The first heavy-hole miniband of a Ge/SiGe superlattice with ten layers in 32 nm

At zero in-plane momentum, a heavy hole's envelope u(z) has H = −(d/dz) p (d/dz) + V, with p = (38.1/m) meV nm² for a relative mass m. These model layers repeat without end:

layer | material | d (nm) | V (meV) | m
1 | Si0.3Ge0.7 | 1.2 | 210 | 0.22
2 | Ge | 7 | 0 | 0.2
3 | Si0.3Ge0.7 | 1.5 | 210 | 0.22
4 | Ge | 4 | 0 | 0.2
5 | Si0.3Ge0.7 | 0.8 | 210 | 0.22
6 | Ge | 6 | 0 | 0.2
7 | Si0.3Ge0.7 | 0.5 | 210 | 0.22
8 | Ge | 4 | 0 | 0.2
9 | Si0.3Ge0.7 | 2 | 210 | 0.22
10 | Ge | 5 | 0 | 0.2

Enclose miniband 1 for all Bloch vectors, in meV.

All bounds are rounded outwards (lower ones down, upper ones up). Widths, gaps and percentages come from the printed bounds.

A free (Neumann) cut lets u jump, so it can only lower the levels. A hard (Dirichlet) one forces u = 0, and can only raise them. Neither leaves any dependence on the Bloch vector. Cutting all ten interfaces leaves boxes with levels V + p(jπ/d)², from j = 0 if free and j = 1 if hard. Here p ≈ 173.18, 190.5, 173.18, 190.5, 173.18, 190.5, 173.18, 190.5, 173.18, 190.5 and pπ²/d² ≈ 1187, 38.4, 760, 118, 2671, 52.2, 6837, 118, 427, 75.2. Rounded outwards, the free levels start 0, 0 and the hard ones 39, 53.

Cutting through the middles of layers 1, 3, 5, 7 and 9 leaves five wells.

between layers | lowest free levels ≥ | lowest hard levels ≤
1 and 3 | 18.17 | 27.59, 110.34
3 and 5 | 32.84 | 72.54
5 and 7 | 14.86, 76.70 | 42.12
7 and 9 | 30.07 | 73.05
9 and 1 | 29.69 | 46.18

Sorted, these put miniband 1 in [14.86, 27.59] and miniband 2 above 18.17, which doesn't separate them.

Each level is certified by a count. A layer's solution with end values u and w gives ⟨H − E⟩ = a(u² + w²) − 2buw, where q = √(|E − V|/p), a = pq cot qd and b = pq/sin qd (hyperbolic if E < V). Adding these forms gives an exact Schur complement, a cyclic matrix in which neighbouring interfaces couple by −b (the last by +b if u is antiperiodic). So the levels below E number Σ ⌊qd/π⌋, over layers with E > V, plus that matrix's negative pivots (Wittrick–Williams).

By Floquet theory the bottom of miniband 1 is the first periodic level. At E = 20.54, with p and q unrounded in the later columns:

layer | E − V | q | qd | a | b
1 | −189.46 | 1.0459 | 1.255 | 213.175 | 112.394
2 | 20.54 | 0.3284 | 2.299 | −55.725 | 83.775
3 | −189.46 | 1.0459 | 1.569 | 197.565 | 78.873
4 | 20.54 | 0.3284 | 1.313 | 16.463 | 64.683
5 | −189.46 | 1.0459 | 0.837 | 264.789 | 193.137
6 | 20.54 | 0.3284 | 1.970 | −26.401 | 67.896
7 | −189.46 | 1.0459 | 0.523 | 377.379 | 331.065
8 | 20.54 | 0.3284 | 1.313 | 16.463 | 64.683
9 | −189.46 | 1.0459 | 2.092 | 186.745 | 45.417
10 | 20.54 | 0.3284 | 1.642 | −4.450 | 62.711

From the interface before layer 1, the diagonal is 208.725, 157.450, 141.840, 214.028, 281.252, 238.388, 350.978, 393.842, 203.208, 182.295 and the corner entry −62.711. These rounded entries have pivots 209, 96.9, 69.4, 124, 248, 87.8, 298, 26.6, 45.9, 4.2, of the same signs as the exact ones, so the count is 0 + 0 = 0 and the bottom is above 20.54.

The top of miniband 1 is the first antiperiodic level. At E = 20.78:

layer | E − V | q | qd | a | b
1 | −189.22 | 1.0453 | 1.254 | 213.0953 | 112.4284
2 | 20.78 | 0.3303 | 2.312 | −57.5792 | 85.2875
3 | −189.22 | 1.0453 | 1.568 | 197.4741 | 78.9086
4 | 20.78 | 0.3303 | 1.321 | 16.0452 | 64.9310
5 | −189.22 | 1.0453 | 0.836 | 264.7301 | 193.1646
6 | 20.78 | 0.3303 | 1.982 | −27.4096 | 68.6285
7 | −189.22 | 1.0453 | 0.523 | 377.3406 | 331.0837
8 | 20.78 | 0.3303 | 1.321 | 16.0452 | 64.9310
9 | −189.22 | 1.0453 | 2.091 | 186.6418 | 45.4501
10 | 20.78 | 0.3303 | 1.651 | −5.0807 | 63.1221

From the interface before layer 1, the diagonal is 208.0146, 155.5161, 139.8949, 213.5193, 280.7753, 237.3205, 349.9310, 393.3858, 202.6870, 181.5611 and the corner entry 63.1221. These rounded entries have pivots 208, 94.8, 63.1, 115, 244, 84.4, 294, 20.7, −0.58, 128, of the same signs as the exact ones, so the count is 0 + 1 = 1 and the top is below 20.78.

Bisecting on the same count gives the levels for each choice of cut:

cut at | bottom ≥ | top ≤ | excess over the last row's width | time
every interface | 0 | 39 | 1.7×10⁴% | –
every barrier | 14.86 | 27.59 | 5387% | 0.4 s
middle of layer 1 only | 19.44 | 20.95 | 551% | 0.2 s on average
middle of layer 2 only | 20.546 | 21.031 | 109% | –
middle of layer 3 only | 19.93 | 21.20 | 447% | –
middle of layer 4 only | 19.82 | 21.69 | 706% | –
middle of layer 5 only | 18.38 | 21.52 | 1253% | –
middle of layer 6 only | 19.29 | 21.45 | 831% | –
middle of layer 7 only | 17.54 | 21.40 | 1564% | –
middle of layer 8 only | 18.13 | 21.32 | 1275% | –
middle of layer 9 only | 20.482 | 20.845 | 56% | –
middle of layer 10 only | 20.374 | 20.821 | 93% | –
no cut | 20.546 | 20.778 | – | 0.2 s

The free cut in layer 7 loses about 3.0 at the bottom. Adding γu² just after it and subtracting γu² just before it changes nothing in the uncut crystal, but makes the bound 19.436 at γ = −20, 20.544 at γ = −39 and 3.349 at γ = −79 meV nm. These γ are chosen from the uncut crystal's edge state, as about half, once and twice its p(du/dz)/u ≈ −39.3 there.

With no cut, the bottom is also at most 20.547 and the top at least 20.777, so the width lies in [0.230, 0.232]. Miniband 2 starts in [21.710, 21.711], so the gap above lies in [0.932, 0.934].